Where the heavier nuclei go in HeH₄⁵⁺ as a piece of the face-centred cubic lattice

Sites 1–5 are fixed at (0,0,0), (0,1,1), (0,2,0), (1,0,1) and (2,1,1), in units of 2.2/√2. Arrangement I has He on 1; II has He on 2; III has He on 3; IV has He on 4; V has He on 5. The other sites hold protons. An electron in ℝ³ has H = −½Δ − Σ Zᵢ/rᵢ in atomic units, Zᵢ being the 5 charges and rᵢ its distances to them. How do I, II, III, IV and V rank by the ground energy E, and by E + U with the nuclear repulsion U?

Bounds are rounded outwards (lower ones down, upper ones up). Differences and the percentage come from the printed bounds.

First, each one's point group, its repulsion, and the upper bound from an atomic orbital exp(−Zᵢrᵢ) on the best site:
I (C₁): U = 7/2.2 + 3/√9.68 + 4/√14.52 is in [5.19578, 5.19579]. Site 1 feels the potential 2/2.2 + 1/3.11 + 1/3.81 ≈ 1.49, and gives E ≤ −3.49.
II (C₁): U = 8/2.2 + 3/√9.68 + 3/√14.52 is in [5.38789, 5.38790]. Site 2 feels the potential 3/2.2 + 1/3.11 ≈ 1.69, and gives E ≤ −3.68.
III (C₁): U = 6/2.2 + 3/√9.68 + 5/√14.52 is in [5.00366, 5.00367]. Site 3 feels the potential 1/2.2 + 1/3.11 + 2/3.81 ≈ 1.30, and gives E ≤ −3.30.
IV (C₁): U = 8/2.2 + 2/√9.68 + 4/√14.52 is in [5.32891, 5.32892]. Site 4 feels the potential 3/2.2 + 1/3.81 ≈ 1.63, and gives E ≤ −3.62.
V (C₁): U = 6/2.2 + 3/√9.68 + 5/√14.52 is in [5.00366, 5.00367]. Site 5 feels the potential 1/2.2 + 1/3.11 + 2/3.81 ≈ 1.30, and gives E ≤ −3.30.

By Lieb's monotonicity theorem, E can't fall if none of the 10 distances shrinks. No matching of equal nuclei does that for any two of I, II, III, IV and V.

Write E = −k²/2. Relative to −½Δ + k²/2, each k/rᵢ has the eigenvalue 1/n on the nth shell of Sturmians (hydrogen orbitals with exponent k) about its site. Raising these to 1/(N+1) past shell N can only strengthen the attraction, and dropping them only weaken it, so finite matrices enclose E (Birman–Schwinger). The table has these enclosures, and how many of the 10 pairs they order.
N | I | II | III | IV | V | by E | by E+U | time
2 | [−5.56, −2.24] | [−5.56, −2.30] | [−5.56, −2.13] | [−5.56, −2.29] | [−5.56, −2.13] | 0 | 0 | 0.1 s
4 | [−4.05, −2.97] | [−4.11, −3.19] | [−3.99, −2.73] | [−4.10, −3.12] | [−3.99, −2.73] | 0 | 0 | 0.2 s
6 | [−3.71, −3.31] | [−3.84, −3.54] | [−3.56, −3.06] | [−3.81, −3.44] | [−3.56, −3.06] | 0 | 0 | 0.6 s
9 | [−3.60, −3.45] | [−3.76, −3.65] | [−3.41, −3.23] | [−3.71, −3.58] | [−3.41, −3.23] | 7 | 0 | 7.1 s

N = 9 leaves open I/IV, II/IV, III/V in E, and I/II, I/III, I/IV, I/V, II/III, II/IV, II/V, III/IV, III/V, IV/V in E + U. The ground state is invariant under its point group, and the same shells give a floor ρ under the second invariant level. So an invariant Gaussian trial function with variance σ² has Temple's E ≥ ⟨H⟩ − σ²/(ρ − ⟨H⟩).
I: 565 functions (16 s) give E ≤ ⟨H⟩ ≤ −3.534554 and σ² ≤ 0.000122; with ρ = −2.68, E(I) ≥ −3.534554 − 0.000122/0.854554 ≥ −3.53470.
II: 565 functions (20 s) give E ≤ ⟨H⟩ ≤ −3.711679 and σ² ≤ 0.000147; with ρ = −2.61, E(II) ≥ −3.711679 − 0.000147/1.101679 ≥ −3.71182.
III: 565 functions (16 s) give E ≤ ⟨H⟩ ≤ −3.334434 and σ² ≤ 9.78×10⁻⁵; with ρ = −2.7, E(III) ≥ −3.334434 − 9.78×10⁻⁵/0.634434 ≥ −3.33459.
IV: 565 functions (15 s) give E ≤ ⟨H⟩ ≤ −3.656578 and σ² ≤ 0.000143; with ρ = −2.65, E(IV) ≥ −3.656578 − 0.000143/1.006578 ≥ −3.65673.
V: 565 functions (16 s) give E ≤ ⟨H⟩ ≤ −3.333062 and σ² ≤ 0.000108; with ρ = −2.7, E(V) ≥ −3.333062 − 0.000108/0.633062 ≥ −3.33324.

With the best bounds above, the differences in E are IV − II in [0.05494, 0.05525], I − IV in [0.12187, 0.12218], III − I in [0.19996, 0.20027] and V − III in [0.00119, 0.00153]. So II < IV < I < III < V. The widest enclosure is 0.047% of the least difference between II and V, 0.378439. The differences in E + U are III − I in [0.00783, 0.00816], V − III in [0.00118, 0.00154], IV − V in [0.00157, 0.00193] and II − IV in [0.00372, 0.00405]. So I < III < V < IV < II. I beats III and I beats V in spite of more repulsion.